Cutting the phenalenyl radical into fragments: lower bounds in the Hubbard model

The molecule is C₁₃H₉, with the SMILES [CH]1C=Cc2cccc3cccc1c23. Its 13 carbons, numbered in that order, have one π orbital each, and the 15 bonds are 1–2–…–13, 1–12, 4–13 and 8–13. The Hamiltonian is H = −t Σ hᵢⱼ + U Σ nᵢ↑nᵢ↓, where hᵢⱼ = Σσ (c†ᵢσ cⱼσ + h.c.) hops along a bond. Here t = 1 and U = 4, so energies are in units of t.

We bound E₀, the lowest energy of this finite lattice model with 13 π electrons, using interacting pieces of at most six atoms.

Bounds are rounded outwards (lower ones down, upper ones up), unless marked “about”. Gaps and percentages come from the printed numbers.

From above, the best determinant found gives −6.933 and a matrix-product state of bond dimension 200 gives E₀ ≤ −8.391, with a hopping energy of −14.4. For a lower bound, put xᵢ = nᵢ − 1 and qᵢ = xᵢ²/2. Since Σxᵢ = 0, the on-site terms equal 4Σqᵢ. If H is cut into pieces, E₀ is at least the sum of their lowest eigenvalues, each taken over all electron numbers N and spins S (Anderson's bound).

Start with the connected triples. Each term is shared equally among those of the 21 pieces that contain it. Like pieces share a row.

piece | how many | N, S | energy ≥
−(1/2)(h₁₂ + h₂₃) + q₁ + q₃ + (4/3)q₂ | 3 | 3, 1/2 | −0.8558
−(1/2)h₁₂ − (1/3)h₁,₁₂ + q₁ + (4/3)q₂ + (4/7)q₁₂ | 6 | 3, 1/2 | −0.7195
−(1/3)(h₁,₁₂ + h₁₁,₁₂) + q₁ + q₁₁ + (4/7)q₁₂ | 3 | 3, 1/2 | −0.5561
−(1/3)h₁,₁₂ − (1/4)h₁₂,₁₃ + q₁ + (4/7)q₁₂ + (4/9)q₁₃ | 6 | 3, 1/2 | −0.5069
−(1/4)(h₄,₁₃ + h₈,₁₃) + (4/7)(q₄ + q₈) + (4/9)q₁₃ | 3 | 3, 1/2 | −0.4493

So E₀ ≥ −3×0.8558 − 6×0.7195 − 3×0.5561 − 6×0.5069 − 3×0.4493 = −12.9420. The pieces' ground states disagree: ⟨h₁,₁₂⟩ is 0.99 in {1, 2, 12} but 1.36 in {1, 12, 13} (the symmetry-averaged trial state has 0.90), and ⟨q₄⟩ is 0.074 in {2, 3, 4} but 0.159 in {4, 5, 13} (the trial state has 0.133). Moving a little of a term to the piece where it contributes the higher energy raises the sum.

The next table tunes the shares, then adds a free-electron piece that spans the whole graph (its minimum is −Σ|one-electron levels|), and then lets overlapping pieces trade terms Sᵢ·Sⱼ, xᵢxⱼ and longer hops that cancel in the sum.

pieces | how many | atoms in each | equal | tuned | free piece | trades | gap/hopping energy | seconds
bonds | 15 | 2 | −19.75 | −19.70 | −14.91 | −14.91 | 45% | 0.6
stars (an atom and its neighbours) | 13 | 3–4 | −11.85 | −10.38 | −10.38 | −10.16 | 12% | 2.2
connected triples | 21 | 3 | −12.95 | −11.79 | −11.48 | −11.47 | 21% | 1.8
hexagons | 3 | 6 | −10.25 | −10.25 | −10.18 | −10.17 | 12% | 2.4
connected sets of four | 34 | 4 | −12.97 | −9.99 | −9.99 | −9.59 | 8.3% | 5.0
bonds with all their neighbours | 15 | 4–6 | −11.58 | −9.75 | −9.75 | −9.35 | 6.7% | 11

For the bonds with all their neighbours, the three steps remove 57%, 0% and 13% of the equal shares' gap. The connected sets of four end above the hexagons, although the latter have up to six atoms. Without the free piece, the tuned bonds do worse than simply dropping U, which gives about −17.83.

Here is a whole certificate on the bonds with all their neighbours, with the shares from the column “trades” rounded. Copies are images under the symmetries of H. A piece's slack is its mean in the symmetry-averaged trial state less its bound.

piece | copies | N, S | energy ≥ | slack
−0.22h₁₂ − 0.08h₁₄ − 0.65h₂₃ − 0.41h₃₄ − 0.1q₁ + 1.97q₂ + 3.09q₃ + 0.05q₄ + 0.13x₁x₂ − 0.08x₂x₃ − 0.2x₂x₄ − 0.43x₃x₄ + 0.18S₁·S₂ + 0.01S₁·S₄ − 0.1S₂·S₃ − 0.02S₂·S₄ − 0.27S₃·S₄ | 6 | 4, 1 | −0.697 | 0.040
−0.11h₁₂ − 0.2h₁,₁₂ − 0.01(h₂,₁₁ + h₂,₁₃) − 0.15h₁₁,₁₂ − 0.17h₁₂,₁₃ + 0.91q₁ + 0.03(q₂ + q₁₃) + 0.06q₁₁ + 1.23q₁₂ − 0.05x₁x₂ + 0.02x₁x₁₁ + 0.29x₁x₁₂ + 0.2x₂x₁₂ + 0.07x₁₁x₁₂ − 0.03x₁₁x₁₃ − 0.08S₁·S₂ − 0.03S₁·S₁₁ + 0.09S₁·S₁₂ + 0.03S₁·S₁₃ + 0.02S₂·S₁₂ + 0.12S₁₁·S₁₂ + 0.06S₁₁·S₁₃ + 0.08S₁₂·S₁₃ | 6 | 5, 1/2 | −0.413 | 0.051
−0.01(h₁₄ + h₈,₁₁) − 0.02(h₁₈ + h₄,₁₁) − 0.14(h₁,₁₂ + h₄,₁₃ + h₈,₁₃ + h₁₁,₁₂) − 0.34h₁₂,₁₃ + 0.04(q₁ + q₁₁) + 0.07(q₄ + q₈) + 1.3q₁₂ + (191/150)q₁₃ − 0.04x₁x₁₁ + 0.07(x₁x₁₂ + x₁₁x₁₂) + 0.03(x₁x₁₃ + x₄x₁₂ + x₈x₁₂ + x₁₁x₁₃) − 0.06x₄x₈ − 0.01(x₄x₁₃ + x₈x₁₃) + 0.02x₁₂x₁₃ − 0.01(S₁·S₄ + S₈·S₁₁) + 0.06(S₁·S₁₁ + S₁·S₁₂ + S₁₁·S₁₂) − 0.09(S₁·S₁₃ + S₁₁·S₁₃) + 0.04S₄·S₈ − 0.02(S₄·S₁₂ + S₈·S₁₂) − 0.06(S₄·S₁₃ + S₈·S₁₃) − 0.04S₁₂·S₁₃ | 3 | 6, 0 | −0.509 | 0.074
−0.02(h₁₂ + h₂₃ + h₅₆ + h₆₇ + h₉,₁₀ + h₁₀,₁₁) + 0.09(h₁₄ + h₃,₁₂ + h₄₇ + h₅₈ + h₈,₁₁ + h₉,₁₂) + 0.02(h₁₈ + h₂,₁₃ + h₃₈ + h₄₉ + h₄,₁₁ + h₅,₁₂ + h₆,₁₃ + h₇,₁₂ + h₁₀,₁₃) + 0.01(h₁,₁₀ + h₂₅ + h₂,₁₁ + h₃₆ + h₆₉ + h₇,₁₀) − 0.1(h₁,₁₂ + h₃₄ + h₄₅ + h₇₈ + h₈₉ + h₁₁,₁₂) − 0.04(h₄,₁₃ + h₈,₁₃ + h₁₂,₁₃) | 1 | free | −1.261 | 0.291

So E₀ ≥ −6×0.697 − 6×0.413 − 3×0.509 − 1.261 = −9.448. The slacks of all copies add up to 1.059, which is this certificate's gap up to rounding, and 29% of that lies in the piece on {1, 2, 11, 12, 13} and its images. The best entry in the table of all the cuts gives −9.35 ≤ E₀ ≤ −8.391.